The scattering length of the potential r³/(1 + r)⁸ in the s wave, bounded by its Born series

In the continuum in three dimensions, H = −∇² + g v(r) (ħ = 1, mass ½), with v(r) = r³/(1 + r)⁸. At zero energy and ℓ = 0 the radial function R approaches 1 − a/r. How tightly do N Born terms confine a at g = −121 and g = 250, and what changes with v multiplied by 1/(1 + r)²?

Bounds are rounded outwards (lower ones down, upper ones up), as is the limit on the eigenvalues x, but coefficients in formulas go to the nearest. Percentages, except shares of μ, come from the printed numbers.

Expand r R = Σ(−g)ⁿfₙ from the free solution f₀ = y − 1, where y = 1 + r. Later orders are bounded and solve −fₙ₊₁″ = v fₙ with fₙ₊₁(0) = 0. Then a = m₀g − m₁g² + m₂g³ − …, with mₙ = fₙ₊₁(∞).

v f₀ = 1/y⁴ − 4/y⁵ + 6/y⁶ − 4/y⁷ + 1/y⁸
f₁ = 1/42 − 1/(6y²) + 1/(3y³) − 3/(10y⁴) + 2/(15y⁵) − 1/(42y⁶)
m₀ = 1/42 ≈ 0.02380952
v f₁ = 1/(42y⁵) − 1/(14y⁶) − 2/(21y⁷) + 17/(21y⁸) − 9/(5y⁹) + 11/(5y¹⁰) − 58/(35y¹¹) + 27/(35y¹²) − 43/(210y¹³) + 1/(42y¹⁴)
f₂ = 8/63063 − 1/(504y³) + 1/(280y⁴) + 1/(315y⁵) − 17/(882y⁶) + 9/(280y⁷) − 11/(360y⁸) + 29/(1575y⁹) − 27/(3850y¹⁰) + 43/(27720y¹¹) − 1/(6552y¹²)
m₁ = 8/63063 ≈ 0.0001268573
m₂ = 3923/4831130304, m₃ ≈ 5.314794×10⁻⁹, m₄ ≈ 3.491431×10⁻¹¹, m₅ ≈ 2.295145×10⁻¹³, m₆ ≈ 1.508936×10⁻¹⁵

These are moments of a positive measure μ on the eigenvalues x of the Birman–Schwinger kernel K = √v (−∇²)⁻¹ √v, and a = ∫ g dμ/(1 + gx). Here Tr K = 1/105 ≈ 0.0095238 and Tr K² = 19/420420 ≈ 0.000045193, which exceeds each x², so 0 < x < 1/148. For g > −148, Jensen's inequality for dμ shows that (g/42)/(1 + 16g/3003) is below a for repulsion and above it for attraction. For x dμ it gives a ≤ g/42 − (8g²/63063)/(1 + 3923g/612864). For (1 − 148x)dμ, whose mean is (m₁ − 148m₂)/(m₀ − 148m₁) = 1613/1216152, it gives a ≥ 0.00626429g/(1 + 1613g/1216152) + 0.0175452g/(1 + g/148). With m₀m₂ − m₁² ≈ 3.2412×10⁻⁹, m₀m₃ − m₁m₂ ≈ 2.3531×10⁻¹¹ and m₁m₃ − m₂² ≈ 1.4835×10⁻¹⁴, the two-point Gauss rule sharpens the first formula to (g/42 + 0.0000460036g²)/(1 + 0.00726016g + 4.57709×10⁻⁶ g²). Decimals are shown rounded, while these formulas, the Born sums and the bounds use unrounded ones. The tables use such rules for N moments, fixing nodes at the ends of the range as needed (Radau, Lobatto), and gaps are relative to a as found by direct integration.

At g = −121 the sector has no bound state, since 121 < 148:
N | Born sum | lower | upper | gap
1 | −2.881 | −15.8 | −2.8 | 111%
2 | −4.738 | −13.1 | −8.1 | 43%
3 | −6.177 | −12.54 | −11.11 | 12%
4 | −7.316 | −12.25 | −11.708 | 4.6%
5 | −8.222 | −11.86 | −11.7428 | 1.0%
6 | −8.942 | −11.7510 | −11.744450 | 0.056%
7 | −9.515 | −11.74467 | −11.74448991 | 0.0015%
Direct integration (uncertified) gives −11.74449082, so the four-term sum misses by 38% and the Gauss rule by 0.31%.

At g = 250 the series diverges, its radius being below m₀/m₁ ≈ 187.7:
N | Born sum | lower | upper | gap
1 | 5.952 | 2.21 | 5.96 | 132%
2 | −1.976 | 2.55 | 3.01 | 16%
3 | 10.71 | 2.807 | 2.904 | 3.4%
4 | −10.05 | 2.8465 | 2.870 | 0.82%
5 | 24.05 | 2.8483 | 2.85081 | 0.088%
6 | −31.99 | 2.850504 | 2.85069 | 0.0065%
Direct integration (uncertified) gives 2.850517, so the upper bound has 83% of the slack at N = 4.

With v multiplied by 1/(1 + r)²:
v f₀ = 1/y⁶ − 4/y⁷ + 6/y⁸ − 4/y⁹ + 1/y¹⁰
f₁ = 1/504 − 1/(20y⁴) + 2/(15y⁵) − 1/(7y⁶) + 1/(14y⁷) − 1/(72y⁸)
m₀ = 1/504 ≈ 0.001984127
v f₁ = 1/(504y⁷) − 1/(168y⁸) + 1/(168y⁹) − 1/(504y¹⁰) − 1/(20y¹¹) + 17/(60y¹²) − 97/(140y¹³) + 19/(20y¹⁴) − 1991/(2520y¹⁵) + 67/(168y¹⁶) − 19/(168y¹⁷) + 1/(72y¹⁸)
f₂ = 1549/771891120 − 1/(15120y⁵) + 1/(7056y⁶) − 1/(9408y⁷) + 1/(36288y⁸) + 1/(1800y⁹) − 17/(6600y¹⁰) + 97/(18480y¹¹) − 19/(3120y¹²) + 1991/(458640y¹³) − 67/(35280y¹⁴) + 19/(40320y¹⁵) − 1/(19584y¹⁶)
m₁ = 1549/771891120 ≈ 2.006760×10⁻⁶
m₂ ≈ 2.270711×10⁻⁹, m₃ ≈ 2.603068×10⁻¹²
Now Tr K = 1/630 ≈ 0.0015873, so 0 < x < 1/630. For g > −630, 0.00145216g/(1 + 0.000800440g) + 0.000531967g/(1 + g/630) ≤ a ≤ g/504 − (2.00676×10⁻⁶ g²)/(1 + 0.00113153g). At g = −121 that is −0.274225 ≤ a ≤ −0.2741211, around the integrated −0.274131100, a gap of 0.038% instead of 12%. The Gauss rule (g/504 + 5.15619×10⁻⁷ g²)/(1 + 0.00127128g + 1.41342×10⁻⁷ g²) gives a ≤ −0.274131041. Numerically, the largest x is 1/870.3 instead of 1/152.1, and its share of μ 86% instead of 78%.